A ground-state bootstrap for a spin-½ chain of period two with XZZ, YYX, X and Z terms

Each cell n ∈ ℤ has two spins ½, with Pauli matrices (Xₙ, Yₙ, Zₙ) and (X′ₙ, Y′ₙ, Z′ₙ), and

H = Σₙ [X′ₙZₙ₊₁Z′ₙ₊₁ + 0.25 (YₙY′ₙXₙ₊₁ + X′ₙ) + 1.5 Z′ₙ].

Without a trial state, bound ⟨Z′ₙ⟩ and the energy per cell, e, in every translation-invariant ground state.

Bounds are rounded outwards (lower ones down, upper ones up). Widths and percentages come from the printed bounds.

A ground state is stationary and no local operator A can lower its energy, so ⟨[H, A]⟩ = 0 and ⟨A†[H, A]⟩ ≥ 0. For example,

[H, Xₙ] = 2i(X′ₙ₋₁YₙZ′ₙ − 0.25ZₙY′ₙXₙ₊₁),
[H, Zₙ] = 2i(−0.25Yₙ₋₁Y′ₙ₋₁Yₙ + 0.25XₙY′ₙXₙ₊₁),
[H, X′ₙ] = 2i(1.5Y′ₙ + X′ₙ₋₁ZₙY′ₙ − 0.25YₙZ′ₙXₙ₊₁),
[H, Z′ₙ] = 2i(−0.25Y′ₙ + 0.25YₙX′ₙXₙ₊₁ − Y′ₙZₙ₊₁Z′ₙ₊₁).

A semidefinite program over locally translation-invariant density matrices on five spins (ordered 1, 1′, 2, …) gives only ⟨Z′ₙ⟩ ≥ −1. Each line adds one equation, or the real part of one inequality, rescaled and with its strings translated to the origin. It was picked for its gain and brevity, from up to 12 violated ones tried at that step. Its value at the previous optimum and the program's new bound follow.
- A = 2X₂ + iX′₁Y₂: ⟨5Z′₁ − 2Y₁Y′₁X₂ − 12X′₁Z₂Z′₂⟩ ≥ 0 (was −5.00), and now ⟨Z′ₙ⟩ ≥ −0.940.
- A = Y₁X′₁X₂: ⟨Z′₁ − 6Y₁Y′₁X₂ − 4Y₁Y₂Z′₂ + Y₁X′₁Z₂Y′₂X₃ − Y₁Y′₁Z₂X′₂X₃⟩ = 0 (was −2.17), and now ⟨Z′ₙ⟩ ≥ −0.924.
- A = Y′₁Z₂: ⟨6X′₁Z₂ − Z′₁Z₂ + Y₁Y₂ − 4Z′₁Z′₂ + 4X′₁Z₂X′₂Z₃ − Y′₁X₂Y′₂X₃⟩ = 0 (was −1.30), and now ⟨Z′ₙ⟩ ≥ −0.921.
- A = Z′₁X₂ − 2iZ′₁Y₂: ⟨5X′₁ + 4X′₁Z₂ + 2Y₁Y′₁X₂⟩ ≤ 0 (was 2.97), and now ⟨Z′ₙ⟩ ≥ −0.891.

Starting afresh from ⟨Z′ₙ⟩ ≤ 1:
- A = X₁X′₁ − iX₁Y′₁: ⟨X′₁ + 12Z′₁ + Y₁Y′₁X₂ + 4X′₁Z₂Z′₂⟩ ≤ −12 (was 12.00), and now ⟨Z′ₙ⟩ ≤ −0.703.
- A = Y₁X′₁X₂: ⟨Z′₁ − 6Y₁Y′₁X₂ − 4Y₁Y₂Z′₂ + Y₁X′₁Z₂Y′₂X₃ − Y₁Y′₁Z₂X′₂X₃⟩ = 0 (was 0.81), and now ⟨Z′ₙ⟩ ≤ −0.708.
- A = Z′₁X₂Z′₂Y₃: ⟨Y′₁X₂Z′₂Y₃ + Z′₁X₂Y′₂Y₃ − Z′₁Z₂X′₂Z₃ − Y₁X′₁Z′₂Y₃⟩ = 0 (was −0.40), and now ⟨Z′ₙ⟩ ≤ −0.713.
- A = Z₁Y′₁Z₂: ⟨6Z₁X′₁Z₂ − Z₁Z′₁Z₂ − 4Z₁Z′₁Z′₂ + 4X′₁X′₂Z₃ + Y₁Y′₁Y₂Y′₂Z₃ − Z₁Y′₁X₂Y′₂X₃⟩ = 0 (was −0.85), and now ⟨Z′ₙ⟩ ≤ −0.716.

Starting afresh from e ≤ 1.962:
- A = 2X′₁ − 2iY′₁ + Z₁X′₁: ⟨24Z₁ + 20X′₁ + 54Z′₁ + 24Z₁Z′₁ + 32X′₁Z₂ + 16X′₁Z′₂ + 5Y₁Y′₁X₂ + 52X′₁Z₂Z′₂⟩ ≤ −48 (was 140.33), and now e ≤ −0.067.
- A = X₁X′₁ + 2iY₁X′₁ + 2Y₁Y′₁: ⟨12Z₁ − 2X′₁ − 27Z′₁ + 12Z₁Z′₁ − 6Y₁Y′₁X₂ − 8X′₁Z₂Z′₂ − 4Y₁Y′₁X₂Z′₂⟩ ≥ 24 (was −22.43), and now e ≤ −1.181.
- A = Y′₁Z₂: ⟨6X′₁Z₂ − Z′₁Z₂ + Y₁Y₂ − 4Z′₁Z′₂ + 4X′₁Z₂X′₂Z₃ − Y′₁X₂Y′₂X₃⟩ = 0 (was −4.00), and now e ≤ −1.248.

The state may be averaged over complex conjugation and over the Pauli strings that commute with H, which settles many equations. With the remaining ones that fit the window (for single strings A within it), and the inequalities of all A on k adjacent spins, the bounds are as follows. Widths are those of e, relative to the estimate |e| ≈ 1.9234 from the trial state below.

spins | k | equations | ⟨Z′ₙ⟩ | e | width / |e| | time
4 | 1 | 4 | −1 to 0.114 | −2.001 to −1.055 | 49% | 0.09 s
5 | 2 | 21 | −0.869 to −0.773 | −1.9551 to −1.814 | 7.3% | 0.4 s
6 | 3 | 90 | −0.847 to −0.825 | −1.927 to −1.883 | 2.3% | 11 s

A matrix-product state of bond dimension 32 has ⟨Z′ₙ⟩ = −0.8376 and proves e ≤ −1.9234. On five spins:

conditions | ⟨Z′ₙ⟩
equations only | −0.936 to 0.936
equations, k = 1 | −0.929 to −0.140
equations, k = 2 | −0.869 to −0.773
e ≤ −1.9234 only | −0.892 to −0.657
equations, k = 2, e ≤ −1.9234 | −0.848 to −0.773

The interval from commutators, of width 0.096, is 2.4 times narrower than the one from the trial energy, of width 0.235. On five spins positivity alone gives e ≥ −1.9619, and commutators raise that to −1.9551, closing about 18% of its gap to −1.9234. Without a trial state, the best bounds are −0.847 ≤ ⟨Z′ₙ⟩ ≤ −0.825 and −1.927 ≤ e ≤ −1.883. They come from the first table's row for six spins. The programs' certificates are not printed.